Raising a lower bound with cutting planes, one fixed square at a time: one C–H σ bond and one lone pair of [HC≡C···H···CN]⁻ with H1 1.75 Å from C2 and 1.10 Å from C5

The reacting complex [HC≡C···H···CN]⁻, with H1 1.75 Å from C2 and 1.10 Å from C5, in a straight line. We keep 4 electrons in 3 localized RHF/6-31G orbitals, and freeze the other 24. Filled in the mean field: 1 = σ(H1–C5), 2 = sp(C2). Empty: 3 = σ*(H1–C5).

Let a_p and b_p remove an up and a down electron from orbital p, and E_pq = a_p†a_q + b_p†b_q. Then H = Σ h_pq E_pq + ½ Σ (pq|rs) (E_pq E_rs − δ_qr E_ps) is defined by these rounded integrals, with h_pq = h_qp and (pq|rs) = (qp|rs) = (rs|pq). Any others are set to zero. That can drop small repulsion integrals, apart from their mean field, which we add to h. With that and the rounding, this H is only a model of the active space. Energies are in millihartree.
h11 = −1846, h22 = −1441, h33 = −914, h12 = −102, h13 = −88, h23 = −54
(11|11) = 698, (11|22) = 301, (11|33) = 635, (22|22) = 612, (22|33) = 401, (33|33) = 693
(12|12) = 8, (13|13) = 141, (23|23) = 55
(11|12) = −5, (11|13) = −33, (11|23) = 82, (22|12) = 15, (22|13) = 63, (22|23) = −79, (33|12) = 17, (33|13) = 61, (33|23) = 69
(12|13) = 32, (12|23) = 5, (13|23) = 4

E₀ is the lowest energy of this finite-basis H for N↑ = 2 up and N↓ = 2 down electrons. Write u_p = a_p†a_p and d_p = b_p†b_p for the occupations. ⟨H⟩ is linear in the moments, the expectation values of normal-ordered products, which make up the reduced density matrices (RDMs). As H is real, we can take the state to be real, so that a product and its adjoint have the same moment. We also average every state over exchanging up and down, so that ⟨d1⟩ = ⟨u1⟩ and so on. Minimizing ⟨H⟩ over all values of the moments that meet a chosen set of necessary conditions is a semidefinite program, and gives a lower bound (the variational 2-RDM method, or bootstrap).

The N-representability conditions that we impose are:
- Sum rules: ⟨(N↑ − 2)X⟩ = ⟨(N↓ − 2)X⟩ = 0, where X is 1, a_p†a_q or b_p†b_q.
- Box bounds: a product of occupations has a moment between 0 and 1, and any other moment is within ±0.5.
- ⟨A†A⟩ ≥ 0 for each single operator A that is a product of one or two creators or annihilators.
- The square O†O has ⟨O†O⟩ ≥ 0 for every real combination O of the operators in a chosen basis, so that their moment matrix ⟨A†B⟩ is positive semidefinite. It has a block for each way of changing N↑ and N↓, up to exchanging them: a†a (with b†b and 1), a†b, aa, ba, a†a†, a†b†, a and a†. Complete blocks give the P (pair), Q (hole pair) and G (particle–hole) conditions. With only two holes, Q alone would already be exact.

This H is small enough to diagonalize, so we do that first. To make a trial state, we take the main kets of the exact lowest state, and optimize and round their amplitudes. This trial state, which we don't normalize, gives an upper bound. In its kets, pq creates the singlet pair a_p†b_q† + a_q†b_p†, and pp creates a_p†b_p†.
ψ = 200|11 22⟩ − 13|22 33⟩ − 5|11 33⟩ + |13 22⟩
Its energy is U ≈ −4086.539, and its correlation energy, counted from its first ket, is 10.5. The orbitals hold 1.99, 2.00 and 0.01 electrons. By the gap we mean U minus the lower bound, and by a gain or loss a rise or fall of the lower bound. We also solve with complete blocks beforehand, and use that bound and E₀ to judge our progress and decide when to stop.

We start with an empty basis. The bound is then −5546.

Instead of enlarging the basis, we now add cutting planes: single conditions ⟨O†O⟩ ≥ 0, in which O has up to 3 terms with fixed coefficients. The problem is then a linear program. The most violated cut on a few operators is the lowest eigenvector of their moment matrix at the minimizer. We also try 1 − θ times that matrix plus θ times the trial state's, which favours an O that nearly annihilates ψ. The eigenvectors are scaled and rounded to integers.

If the square averages to −v at the minimizer and to s in ψ, then moving the minimizer a fraction v/(v + s) of the way to ψ satisfies the cut. So its gain has the ceiling gap × v/(v + s). At each step we search all the operators, in the basis or not, for small sets that give a violated cut, and shortlist up to ten by cheap estimates that use ψ. We make their cuts for θ = 0, 0.5, 0.8 and 0.95, and discard any that the minimizer satisfies. We try the rest by solving again, and keep the best. Those that we show or work through are picked afterwards: the winner, and a random sample that favours cuts from the same set. Choices are made before rounding, and ties or very near ties are broken arbitrarily. Gains, losses and computed bounds follow from the rounded gaps, so a very small gain or loss shows as zero. Moments, matrix entries, weights and other diagnostics are each rounded from unrounded values, so they can disagree in the last digits, or show as zero when small. Numbers are computed in floating point unless they are called proved. Proved bounds are rounded outwards, and the windows between them come from the printed numbers, as do percentages. By the minimizer we mean the optimal moments, taken near their analytic centre if they aren't unique.

The dual solution is a certificate: it writes ⟨H⟩ as the bound plus nonnegative terms, such as weighted squares. A term's slack is its value in ψ, so the slacks add up to the gap and show where the bound, or ψ, falls short. In a tight certificate, an operator's square can therefore have a large weight only if the operator nearly annihilates ψ. A certificate's split into squares isn't unique, so squares that we quote in different places can come from different splits.

Step 1. The gap is 1459. We try 8 cuts, and show 4.
Terms with most slack, taking at most one from each block: 324(0.5 − ⟨d2a2†a3⟩) has 162; 320(0.5 + ⟨d1a2†a3⟩) has 160; 282(0.5 + ⟨a1†b3†b1a3⟩) has 141.
The minimizer has ⟨d2a2†a3⟩ = 0.5 (0.00 in ψ; coefficient −316 in ⟨H⟩, counting every term with this moment) and ⟨a2†a3⟩ = −0.25 (0.00 in ψ; coefficient −216 in ⟨H⟩). For A = a2†b2 and B = a2†b3,
⟨A†A⟩ = ⟨u2⟩ − ⟨u2d2⟩ = 0
⟨A†B⟩ = ⟨a2†a3⟩ − ⟨d2a2†a3⟩ = −0.75, ⟨B†B⟩ = ⟨u3⟩ − ⟨u2d3⟩ = 0
In ψ, these entries are 0; 0, 0.00.
θ | O | ⟨O†O⟩ | in ψ | ceiling | gain
0 | A + B | −1.5 | <0.01 | 1459 | 428
0.5 | a1†b1 − a2†b2 − a2†b3 | −3.5 | <0.01 | 1459 | 112
0.8 | b3a1 + b1a3 + b3a3 | −3.0 | <0.01 | 1459 | 138
0.8 | a2†b2† − a3†b2† | −1.5 | <0.01 | 1459 | 428
We keep the square of a2†b2 + a2†b3. Since a2†b3 puts an electron into the nearly full sp(C2), it nearly annihilates ψ, and its square averages to only 0.0006 there.

Step 2. The gap is 1031. We try 7 cuts, and show 5.
Terms with most slack: 282(0.5 + ⟨a1†b3†b1a3⟩) has 141; 282(0.5 + ⟨a1†b1†b3a3⟩) has 123; 192(0.5 + ⟨d2a1†a3⟩) has 97.
The minimizer has ⟨a1†b3†b1a3⟩ = −0.5 (0.00 in ψ; coefficient 282 in ⟨H⟩) and ⟨d3a1†a3⟩ = −0.5 (0.00 in ψ; coefficient 244 in ⟨H⟩). For A = a1†b1, B = a1†b3 and C = a3†b3,
⟨A†A⟩ = ⟨u1⟩ − ⟨u1d1⟩ = 0
⟨A†B⟩ = ⟨a1†a3⟩ − ⟨d1a1†a3⟩ = −0.75, ⟨B†B⟩ = ⟨u3⟩ − ⟨u1d3⟩ = 0
⟨A†C⟩ = −⟨a1†b3†b1a3⟩ = 0.5, ⟨B†C⟩ = −⟨d3a1†a3⟩ = 0.5, ⟨C†C⟩ = ⟨u3⟩ − ⟨u3d3⟩ = 0
In ψ, these entries are 0.00; 0.00, 0.00; 0.00, 0.00, 0.00.
θ | O | ⟨O†O⟩ | in ψ | ceiling | gain
0 | A + B − C | −3.5 | <0.01 | 1031 | 254
0.8 | a1†b1 − a3†b3 | −1.0 | <0.01 | 1031 | 141
0.95 | b3a1 + b1a3 | −1.0 | <0.01 | 1031 | 141
0.8 | a1†b2† + a1†b3† + a3†b1† | −3.0 | <0.01 | 1031 | 118
0.8 | a1†b3† + a3†b1† | −1.0 | <0.01 | 1031 | 141
We keep the square of a1†b1 + a1†b3 − a3†b3. Since a1†b3 puts an electron into the nearly full σ(H1–C5), it nearly annihilates ψ, and its square averages to only 0.0042 there.

Step 3. The gap is 777. We try 8 cuts, and show 4.
The minimizer has ⟨d3a1†a3⟩ = 0.5 (0.00 in ψ; coefficient 244 in ⟨H⟩) and ⟨u3a1†a2⟩ = 0.5 (0.00 in ψ; coefficient 52 in ⟨H⟩). For A = a1†a2, B = u3 and C = b1†b3,
⟨A†A⟩ = ⟨u2⟩ − ⟨u1u2⟩ = 0
⟨A†B⟩ = ⟨u3a1†a2⟩ = 0.5, ⟨B†B⟩ = ⟨u3⟩ = 0
⟨A†C⟩ = ⟨a1†b2†b1a3⟩ = −0.5, ⟨B†C⟩ = ⟨d3a1†a3⟩ = 0.5, ⟨C†C⟩ = ⟨u3⟩ − ⟨u1u3⟩ = 0
In ψ, these entries are 0.00; 0, 0.005; 0, 0.00, 0.00.
θ | O | ⟨O†O⟩ | in ψ | ceiling | gain
0 | A − B + C | −3.0 | 0.01 | 774 | 242
0 | a1†a2 + b1†b3 + b2†b3 | −3.0 | 0.01 | 774 | 84
0.8 | a1†b3 − a2†b2 + a3†b3 | −3.0 | <0.01 | 777 | 75
0.8 | a1†b3 + a3†b3 | −1.0 | <0.01 | 777 | 120
We keep the square of a1†a2 − u3 + b1†b3.

Step 4. The gap is 535. We try 16 cuts, and show 8.
Terms with most slack: 282(0.5 + ⟨a1†b1†b3a3⟩) has 123; 128(0.5 + ⟨a1†b1†b3a2⟩) has 64; 110(0.5 + ⟨a2†b3†b2a3⟩) has 55.
The minimizer has ⟨a1†b1†b3a3⟩ = −0.5 (−0.06 in ψ; coefficient 282 in ⟨H⟩). For A = a1†b3 and B = a3†b1,
⟨A†A⟩ = ⟨u3⟩ − ⟨u1d3⟩ = 0
⟨A†B⟩ = −⟨a1†b1†b3a3⟩ = 0.5, ⟨B†B⟩ = ⟨u1⟩ − ⟨u1d3⟩ = 1
In ψ, these entries are 0.0042; 0.065, 0.995.
θ | O | ⟨O†O⟩ | in ψ | ceiling | gain
0 | 2A − B | −1.0 | 0.75 | 306 | 71
0.5 | 3A − B | −2.0 | 0.64 | 405 | 94
0.8 | 6A − B | −5.0 | 0.37 | 498 | 118
0.95 | 10A − B | −9.0 | 0.12 | 528 | 127
0.95 | 8 a2†a3 − 7 d3 + b3†b2 | −70 | 0.9 | 528 | 30
0.95 | a1†b3 − a2†b1 + a3†b3 | −3.0 | 0.01 | 533 | 22
0.95 | a1†b1† + a3†b2† | −1.0 | <0.01 | 535 | 64
0.5 | a1†b2† + a2†b1† + a3†b2† | −3.5 | 0 | 535 | 29
We keep the square of 10 a1†b3 − a3†b1. To see why a1†b3 and a3†b1 go together, note that a1†b3|22 33⟩ = −a3†b1|11 22⟩. These kets have amplitudes −13 and 200 in ψ, so they cancel in a1†b3 − 0.065 a3†b1. Its square averages to 0 in ψ, against 0.0042 for a1†b3 alone.

Step 5. The gap is 408. We try 10 cuts, and show 6.
The minimizer has ⟨d2a1†a3⟩ = −0.5 (0.00 in ψ; coefficient 252 in ⟨H⟩) and ⟨a1†b2†b3a2⟩ = −0.5 (0.00 in ψ; coefficient 20 in ⟨H⟩). For A = a1†b2†, B = a2†b3† and C = a3†b2†,
⟨A†A⟩ = 1 − ⟨u1⟩ − ⟨u2⟩ + ⟨u1d2⟩ = 0
⟨A†B⟩ = ⟨a1†b2†b3a2⟩ = −0.5, ⟨B†B⟩ = 1 − ⟨u2⟩ − ⟨u3⟩ + ⟨u2d3⟩ = 0
⟨A†C⟩ = −⟨a1†a3⟩ + ⟨d2a1†a3⟩ = −0.75, ⟨B†C⟩ = ⟨a2†b3†b2a3⟩ = −0.5, ⟨C†C⟩ = 1 − ⟨u2⟩ − ⟨u3⟩ + ⟨u2d3⟩ = 0
In ψ, these entries are 0; 0, 0; 0, 0, 0.
θ | O | ⟨O†O⟩ | in ψ | ceiling | gain
0 | A + B + C | −3.5 | 0 | 408 | 76
0.8 | a1†a3 + b2†b1 | −1.0 | <0.01 | 408 | 64
0.95 | a1†b3 − a2†b1 | −1.0 | <0.01 | 408 | 64
0.5 | a1†b3 − a2†b1 + a3†b3 | −3.0 | 0.01 | 407 | 21
0.8 | b3a2 + b2a3 − b3a3 | −3.0 | 0.01 | 407 | 40
0.95 | a1†b1† + a2†b3† | −1.0 | <0.01 | 408 | 64
We keep the square of a1†b2† + a2†b3† + a3†b2†.

Step 6. The gap is 332. We try 11 cuts, and show 5.
The minimizer has ⟨a1†b1†b3a2⟩ = −0.5 (0.00 in ψ; coefficient 128 in ⟨H⟩) and ⟨a2†b3†b2a3⟩ = −0.5 (0.00 in ψ; coefficient 110 in ⟨H⟩). For A = a1†b1†, B = a2†b3† and C = a3†b2†,
⟨A†A⟩ = 1 − 2⟨u1⟩ + ⟨u1d1⟩ = 0
⟨A†B⟩ = ⟨a1†b1†b3a2⟩ = −0.5, ⟨B†B⟩ = 1 − ⟨u2⟩ − ⟨u3⟩ + ⟨u2d3⟩ = 0
⟨A†C⟩ = ⟨a1†b1†b3a2⟩ = −0.5, ⟨B†C⟩ = ⟨a2†b3†b2a3⟩ = −0.5, ⟨C†C⟩ = 1 − ⟨u2⟩ − ⟨u3⟩ + ⟨u2d3⟩ = 0
In ψ, these entries are 0.00; 0, 0; 0, 0, 0.
θ | O | ⟨O†O⟩ | in ψ | ceiling | gain
0 | A + B + C | −3.0 | <0.01 | 332 | 68
0.8 | a1†b3 − a2†b1 | −1.0 | <0.01 | 332 | 64
0.8 | a1†b1† + a2†b3† | −1.0 | <0.01 | 332 | 64
0.8 | a1†b1† + a3†b2† | −1.0 | <0.01 | 332 | 64
0 | a1†b3† + a2†b3† + a3†b2† | −3.0 | <0.01 | 332 | 16
We keep the square of a1†b1† + a2†b3† + a3†b2†.

Step 7. The gap is 263.6. We try 13 cuts, and show 3.
Terms with most slack: 110(0.5 + ⟨a2†b2†b3a3⟩) has 52; 89(0.5 − ⟨a1†b2†b1a3⟩) has 45; 88(0.5 − ⟨d1a1†a2⟩) has 44.
The minimizer has ⟨a1†b2†b1a3⟩ = 0.5 (0.00 in ψ; coefficient 128 in ⟨H⟩). For A = a1†b1 and B = a2†b3,
⟨A†A⟩ = ⟨u1⟩ − ⟨u1d1⟩ = 0
⟨A†B⟩ = −⟨a1†b2†b1a3⟩ = −0.5, ⟨B†B⟩ = ⟨u3⟩ − ⟨u2d3⟩ = 0
In ψ, these entries are 0.00; 0, 0.00.
θ | O | ⟨O†O⟩ | in ψ | ceiling | gain
0 | A + B | −1.0 | <0.01 | 264 | 50.0
0.8 | a1†b2† − a3†b1† | −1.0 | <0.01 | 264 | 50.0
0 | a1†b3† − a2†b1† + a3†b2† | −3.0 | <0.01 | 264 | 29.0
We keep the square of a1†b1 + a2†b3.

Step 8. The gap is 213.6. We try 13 cuts, and show 5.
The minimizer has ⟨a2†a3⟩ = 0.5 (0.00 in ψ; coefficient −216 in ⟨H⟩) and ⟨d1a1†a2⟩ = 0.5 (0.00 in ψ; coefficient −20 in ⟨H⟩). For A = a1†b1†, B = a1†b2† and C = a1†b3†,
⟨A†A⟩ = 1 − 2⟨u1⟩ + ⟨u1d1⟩ = 0
⟨A†B⟩ = −⟨a1†a2⟩ + ⟨d1a1†a2⟩ = 0.5, ⟨B†B⟩ = 1 − ⟨u1⟩ − ⟨u2⟩ + ⟨u1d2⟩ = 0
⟨A†C⟩ = −⟨a1†a3⟩ + ⟨d1a1†a3⟩ = 0.5, ⟨B†C⟩ = −⟨a2†a3⟩ + ⟨d1a2†a3⟩ = −0.5, ⟨C†C⟩ = 1 − ⟨u1⟩ − ⟨u3⟩ + ⟨u1d3⟩ = 0
In ψ, these entries are 0.00; 0, 0; 0.00, 0, 0.00.
θ | O | ⟨O†O⟩ | in ψ | ceiling | gain
0 | A − B − C | −3.0 | <0.01 | 214 | 70.0
0.95 | 8 a2†a3 − 7 d3 + b3†b2 | −70 | 0.9 | 211 | 30.0
0.8 | 4 b3a2 − 4 b3a3 − b2a2 | −23 | 0.9 | 206 | 28.6
0.95 | 8 b2a3 − 8 b3a3 − b2a2 | −79 | 1.2 | 210 | 29.6
0.5 | a1†b1† − a2†b1† − a3†b1† | −3.0 | <0.01 | 214 | 70.0
We keep the square of a1†b1† − a1†b2† − a1†b3†.

Step 9. The gap is 143.6. We try 15 cuts, and show 7.
Terms with most slack: 110(0.5 + ⟨a2†b2†b3a3⟩) has 52; 28(0.5 − ⟨d1a1†a2⟩) has 14.
The minimizer has ⟨a2†b2†b3a3⟩ = −0.5 (−0.02 in ψ; coefficient 110 in ⟨H⟩). For A = a2†b3 and B = a3†b2,
⟨A†A⟩ = ⟨u3⟩ − ⟨u2d3⟩ = 0
⟨A†B⟩ = −⟨a2†b2†b3a3⟩ = 0.5, ⟨B†B⟩ = ⟨u2⟩ − ⟨u2d3⟩ = 1
In ψ, these entries are 0.0006; 0.025, 1.00.
θ | O | ⟨O†O⟩ | in ψ | ceiling | gain
0 | 2A − B | −1.0 | 0.90 | 76 | 27.5
0.5 | 4A − B | −3.0 | 0.81 | 113 | 41.3
0.8 | 7A − B | −6.0 | 0.68 | 129 | 47.2
0.95 | 17A − B | −16 | 0.3 | 141 | 36.1
0 | a1†b2 + a2†b2 − a3†b3 | −3.0 | <0.01 | 144 | 16.0
0.8 | 7 b3a3 + b2a2 | −6.0 | 0.89 | 125 | 25.5
0.95 | 17 a2†b2† + a3†b3† | −16 | 0.3 | 141 | 51.8
We keep the square of 17 a2†b2† + a3†b3†. Note that a2†b2†|11 33⟩ = a3†b3†|11 22⟩. These kets have amplitudes −5 and 200 in ψ, so they cancel in a2†b2† + 0.025 a3†b3†. Its square averages to 0 in ψ, against 0.00062 for a2†b2† alone.

Step 10. The gap is 91.8. We try 8 cuts, and show 4.
Terms with most slack: 28(0.5 − ⟨d1a1†a2⟩) has 14; 20(0.5 + ⟨a1†b3†b2a2⟩) has 10; 20(0.5 + ⟨a2†b3†b2a3⟩) has 10.
The minimizer has ⟨a1†b3†b2a2⟩ = −0.5 (0.00 in ψ; coefficient 20 in ⟨H⟩) and ⟨a2†b3†b2a3⟩ = −0.5 (0.00 in ψ; coefficient 110 in ⟨H⟩). For A = a1†a2, B = a2†a3 and C = b2†b3,
⟨A†A⟩ = ⟨u2⟩ − ⟨u1u2⟩ = 0
⟨A†B⟩ = 0, ⟨B†B⟩ = ⟨u3⟩ − ⟨u2u3⟩ = 0
⟨A†C⟩ = ⟨a1†b3†b2a2⟩ = −0.5, ⟨B†C⟩ = ⟨a2†b3†b2a3⟩ = −0.5, ⟨C†C⟩ = ⟨u3⟩ − ⟨u2u3⟩ = 0
In ψ, these entries are 0.004; 0, 0.001; 0.00, 0, 0.00.
θ | O | ⟨O†O⟩ | in ψ | ceiling | gain
0 | A + B + C | −2.0 | 0.01 | 91 | 20.0
0.95 | 2C + A + B | −4.0 | 0.01 | 92 | 20.0
0.95 | a1†b1 + a2†b1 | −1.0 | <0.01 | 92 | 16.0
0 | a1†b3† + a2†b3† + a3†b2† | −3.5 | <0.01 | 92 | 20.0
We keep the square of a1†a2 + a2†a3 + b2†b3.

Step 11. The gap is 71.8. We try 10 cuts, and show 7.
The minimizer has ⟨a1†b1†b2a2⟩ = −0.5 (0.00 in ψ; coefficient 16 in ⟨H⟩) and ⟨a1†b2†b1a2⟩ = −0.5 (0.00 in ψ; coefficient 16 in ⟨H⟩). For A = a1†a2, B = a2†a1 and C = b2†b1,
⟨A†A⟩ = ⟨u2⟩ − ⟨u1u2⟩ = 0
⟨A†B⟩ = 0, ⟨B†B⟩ = ⟨u1⟩ − ⟨u1u2⟩ = 0
⟨A†C⟩ = ⟨a1†b1†b2a2⟩ = −0.5, ⟨B†C⟩ = ⟨a1†b2†b1a2⟩ = −0.5, ⟨C†C⟩ = ⟨u1⟩ − ⟨u1u2⟩ = 0
In ψ, these entries are 0.004; 0, 0.00; 0.002, 0, 0.00.
θ | O | ⟨O†O⟩ | in ψ | ceiling | gain
0 | A + B + C | −2.0 | 0.01 | 71 | 16.0
0.95 | 2C + A + B | −4.0 | 0.01 | 72 | 16.0
0.5 | a2†a1 + b1†b2 + b2†b1 | −2.0 | 0.01 | 71 | 16.0
0 | a1†b1 + a3†b3 | −1.0 | 0 | 72 | 12.0
0.95 | a1†b2 + a2†b2 − a3†b3 | −3.0 | <0.01 | 72 | 10.0
0.5 | b3a1 − b1a3 | −1.0 | <0.01 | 72 | 12.0
0 | a1†b3† − a3†b1† | −1.0 | 0 | 72 | 12.0
We keep the square of a1†a2 + a2†a1 + b2†b1.

Steps 12 to 21, showing only what we keep:
step | gap | θ | O | ⟨O†O⟩ | in ψ | ceiling | gain
12 | 55.8 | 0 | a1†b1 + a2†b1 | −1.0 | <0.01 | 56 | 14.0
13 | 41.8 | 0 | a1†a3 − b1†b3 + b2†b3 | −2.0 | 0.01 | 42 | 14.0
14 | 27.80 | 0 | a1†b1 + a3†b3 | −1.0 | 0 | 27.8 | 4.00
15 | 23.80 | 0 | 2 a2†b1 + 2 a2†b2 + a3†b2 | −7.0 | 1.0 | 20.8 | 7.00
16 | 16.80 | 0.95 | 29 a1†b2† + a3†b3† | −28 | 1.0 | 16.2 | 7.73
17 | 9.07 | 0 | a2†a1 − b2†b3 | −1.0 | <0.01 | 9.1 | 1.00
18 | 8.07 | 0.5 | 31 a2†b2† + a3†b3† | −0.82 | 0.050 | 7.6 | 1.31
19 | 6.76 | 0.8 | 15 a1†b3 − a3†b1 | −0.50 | 0.001 | 6.7 | 0.52
20 | 6.24 | 0 | 2 a2†b2 + a2†b3 | −0.0019 | 0.00062 | 4.7 | 0.15
21 | 6.09 | 0 | 12 a1†b3 − a3†b1 | −0.040 | 0.048 | 2.77 | 0.13

With 21 cuts, the bound is −4092.50 and the gap is 5.96. We stop here to keep the program small. These are the cuts' weights in the final certificate, and what each is now worth:
step | gain when added | weight now | loss if removed now
1 | 428 | 57 | 0.00
2 | 254 | 155 | 525
3 | 242 | 148 | 341
4 | 127 | 10 | 14.09
5 | 76 | 11 | 32.3
6 | 68 | 32 | 95.0
7 | 50.0 | 84 | 84.0
8 | 70.0 | 26 | 51.0
9 | 51.8 | 0 | 0.00
10 | 20.0 | 12 | 23.50
11 | 16.0 | 8.0 | 15.93
12 | 14.0 | 18 | 18.00
13 | 14.0 | 8.0 | 11.08
14 | 4.00 | 6.0 | 6.00
15 | 7.00 | 1.0 | 4.87
16 | 7.73 | 0.28 | 7.72
17 | 1.00 | 1.0 | 1.00
18 | 1.31 | 1.8 | 1.45
19 | 0.52 | 0 | 0.00
20 | 0.15 | 119 | 0.15
21 | 0.13 | 3.3 | 0.13
Putting the cuts' terms into the basis instead (23 more operators), so that the solver can choose the coefficients, leaves a gap of 0.014.

For comparison, we can always take the most violated cut that we find, with θ = 0. That gives these cuts and gaps: a1†b1 + a1†b3 − a2†b2 → 1428; a1†b1 + a1†b3 − a3†b3 → 1184; a2†b2 + a2†b3 − a3†b3 → 940; a1†b1 + a2†b1 − a2†b3 → 747; a1†a3 + a2†a3 + b1†b3 → 687; a1†b1† + a1†b2† + a3†b2† → 600; a1†a3 + a2†a3 + b2†b1 → 563; a1†b3† + a2†b3† − a3†b2† → 507; a1†b2 − a1†b3 − a2†b2 → 442; a1†b2 − a1†b3 − a2†b1 → 382. After as many cuts, the search above had 71.8.

Completing every block, which gives all of P, Q and G, would leave a gap of 0.014. Adding the T1 and T2 conditions as well, ⟨O†O + OO†⟩ ≥ 0 for every cubic O, would leave 0.014.

For a proof in whole numbers, we take the conditions that we chose, and leave out operators or split blocks wherever that loses little. We then search for whole numbers near their sum-of-squares certificate for 40⟨H⟩, by lattice reduction and simulated annealing, having found nothing good enough for 2⟨H⟩, 4⟨H⟩, 10⟨H⟩ or 20⟨H⟩.

Single squares, with |O|² = O†O: 5920|a1†a2 − u3 + b1†b3|² + 480|a1†a2 + a2†a3 + b2†b3|² + 320|a1†a2 + a2†a1 + b2†b1|² + 320|a1†a3 − b1†b3 + b2†b3|² + 40|a2†a1 − b2†b3|² + 6200|a1†b1 + a1†b3 − a3†b3|² + 408|10 a1†b3 − a3†b1|² + 3360|a1†b1 + a2†b3|² + 720|a1†b1 + a2†b1|² + 240|a1†b1 + a3†b3|² + 40|2 a2†b1 + 2 a2†b2 + a3†b2|² + 5880|2 a2†b2 + a2†b3|² + 130|12 a1†b3 − a3†b1|² + 25733|a2†b3†|² + 1909|a2†b2†|² + 45611|a1†b3†|² + 440|a1†b2† + a2†b3† + a3†b2†|² + 1280|a1†b1† + a2†b3† + a3†b2†|² + 1040|a1†b1† − a1†b2† − a1†b3†|² + 11|29 a1†b2† + a3†b3†|² + 71|31 a2†b2† + a3†b3†|²
Sum rules: (N↑ − 2)(−2133 + 23891 u1 + 13280 a1†a2 + 9280 a1†a3 + 6949 u2 + 8000 a2†a3 + 22043 u3 + 36120 d1 + 2720 b1†b2 + 9200 b1†b3 − 21891 d2 + 11040 b2†b3 + 34078 d3)
Subtract the averages of all these from 40⟨H⟩. For example, these coefficients of 40⟨H⟩ split as follows:
⟨a1†a3⟩: −14080 = 13600 (single squares) − 27680 (sum rules)
⟨d1a1†a3⟩: −5280 = −14480 (single squares) + 9200 (sum rules)
⟨u2a1†a3⟩: 9280 = 9280 (sum rules)
⟨d2a1†a3⟩: 10080 = 880 (single squares) + 9200 (sum rules)
⟨a1†b1†b3a3⟩: 11280 = 11280 (single squares)
⟨d3a1†a3⟩: 9760 = 560 (single squares) + 9200 (sum rules)
⟨a2†b2†b3a3⟩: 4400 = 4402 (single squares) − 2 (remainder)
The remainder is −163363 − 12⟨u1⟩ − 236⟨u2⟩ + 146⟨u1u3⟩ + 209⟨u1d3⟩ + 8⟨u2u3⟩ − 89⟨u2d2⟩ + 2⟨a1†b2†b3a3⟩ − 2⟨a2†b2†b3a3⟩, which by the box bounds is at least −163702.
So E₀ ≥ −163702/40. The computed bound was −4092.50, so this shorter proof gives up 0.05.

With the trial state, we have proved −4092.55 ≤ E₀ ≤ −4086.53, a window of 6.02, or 57% of ψ's correlation energy. Our earlier diagonalization gave E₀ ≈ −4086.55, so the lower bound is off by 6.00 and the upper by 0.02.